A particle in an octomino

· A B C
D · E ·
F G H ·

A to H are unit squares. Bound the lowest eigenvalue λ of the continuum −∇² in the lettered region, with ψ = 0 on its walls. Where is the coarse lower bound's slack?

Bounds are rounded outwards (lower ones down, upper ones up). Gaps come from the printed bounds.

Enlarging the region lowers λ, so the enclosing 4×3 box gives λ ≥ π²(1/16 + 1/9) ≥ 1.713. Rounding it into a disc of the same area 8 also lowers it (Faber–Krahn), so λ ≥ 2.4048²π/8 ≥ 2.271. Along a wall-to-wall chord of length ℓ, the kinetic energy is at least π²/ℓ² per unit probability. Summed over the axis-parallel chords through a point, 1/ℓ² is 1/9 + 1/9 = 2/9 in B and H; 1/9 + 1/4 = 13/36 in F; 1/9 + 1 = 10/9 in A, C, E and G; 1/4 + 1 = 5/4 in D. So λ ≥ 2π²/9 ≥ 2.193.

The inscribed 3×1 rectangle ABC gives λ ≤ 10π²/9 ≤ 10.97. A better trial state mixes the normalized ground states of four rectangles, each extended by zero: u₁ on ABC (3×1, level 10.97), u₂ on BEH (1×3, level 10.97), u₃ on FGH (3×1, level 10.97) and u₄ on DF (1×2, level 12.34). Where they overlap, (∫uᵢuⱼ, ∫∇uᵢ·∇uⱼ) is (0.256, 0.563) for u₁u₂; (0.128, 0.282) for u₂u₃; (0.214, 0.767) for u₃u₄. These are rounded to the safe side, and ψ = 9u₁ + 10u₂ + 5u₃ + 2u₄ has ∫ψ² ≥ 273.16 and ∫|∇ψ|² ≤ 2454.06, so λ ≤ 8.984.

Hersch's method gives each shared edge its own number p, and adds p∫ψ² over that edge to the energy on one side and −p∫ψ² on the other, which changes nothing in total. Each square then separates into intervals with these Robin coefficients at their ends (∞ at walls), and λ is at least the lowest square's level. The table gives each interval's two coefficients and its ground state, with rounded constants and coordinates measured within the square, and adds up the exact levels, each rounded down.

square | x ends: ground state | y ends: ground state | level ≥
A | (∞, −1.7): sinh(1.55x) | (∞, ∞): sin(πy) | −2.42 + 9.86 = 7.44
B | (1.7, 1.7): cos(1.62x − 0.81) | (1.4, ∞): sin(2.15(1−y)) | 2.62 + 4.61 = 7.23
C | (−1.7, ∞): sinh(1.55(1−x)) | (∞, ∞): sin(πy) | −2.42 + 9.86 = 7.44
D | (∞, ∞): sin(πx) | (−1.7, ∞): sinh(1.55(1−y)) | 9.86 − 2.42 = 7.44
E | (∞, ∞): sin(πx) | (−0.1, −1.4): cosh(1.55y − 0.065) | 9.86 − 2.41 = 7.45
F | (∞, 0): sin(πx/2) | (∞, 1.7): sin(2.22y) | 2.46 + 4.94 = 7.40
G | (0, −1.5): cosh(1.62x) | (∞, ∞): sin(πy) | −2.64 + 9.86 = 7.22
H | (1.5, ∞): sin(2.17(1−x)) | (∞, 0.1): sin(1.63y) | 4.72 + 2.66 = 7.38

Hence λ ≥ 7.22, set by G. Subdividing tightens this. Each row below uses the optimal p on its grid for the lower bound, and Rayleigh–Ritz with piecewise biquadratic functions for the upper one. Graded parts grow as 1:3:5:… from both ends.

parts per side | numbers p | functions | lower | upper | gap/upper | time
1 | 7 | 15 | 7.33 | 8.26 | 11% | 7 ms
2 equal | 46 | 93 | 7.45 | 8.12 | 8.3% | 10 ms
4 equal | 220 | 441 | 7.71 | 8.04 | 4.1% | 30 ms
8 equal | 952 | 1905 | 7.86 | 8.02 | 2.0% | 0.2 s
8 graded | 952 | 1905 | 7.933 | 8.002 | 0.86% | 90 ms
16 graded | 3952 | 7905 | 7.979 | 7.999 | 0.25% | 0.4 s

The certificate's 7.22 closes 86% of the gap between Faber–Krahn's 2.271 and the upper bound 7.999.

With undivided squares, the best p makes all 8 levels equal, and their Lagrange multipliers act as probabilities. On the best trial state the 8 inequalities have a total slack of 7.999 − 7.33 ≈ 0.67. The shares, uncertified, are:

square | multiplier | trial probability | slack
B | 53.6% | 58.0% | 68.7%
E | 22.7% | 20.5% | 8.4%
A, C (each) | 7.8% | 7.7% | 6.3%
H | 5.3% | 4.6% | 8.6%
G | 2.2% | 1.3% | 1.2%
the other two together | 0.5% | 0.3% | 0.5%
sum as rounded | 99.9% | 100.1% | 100.0%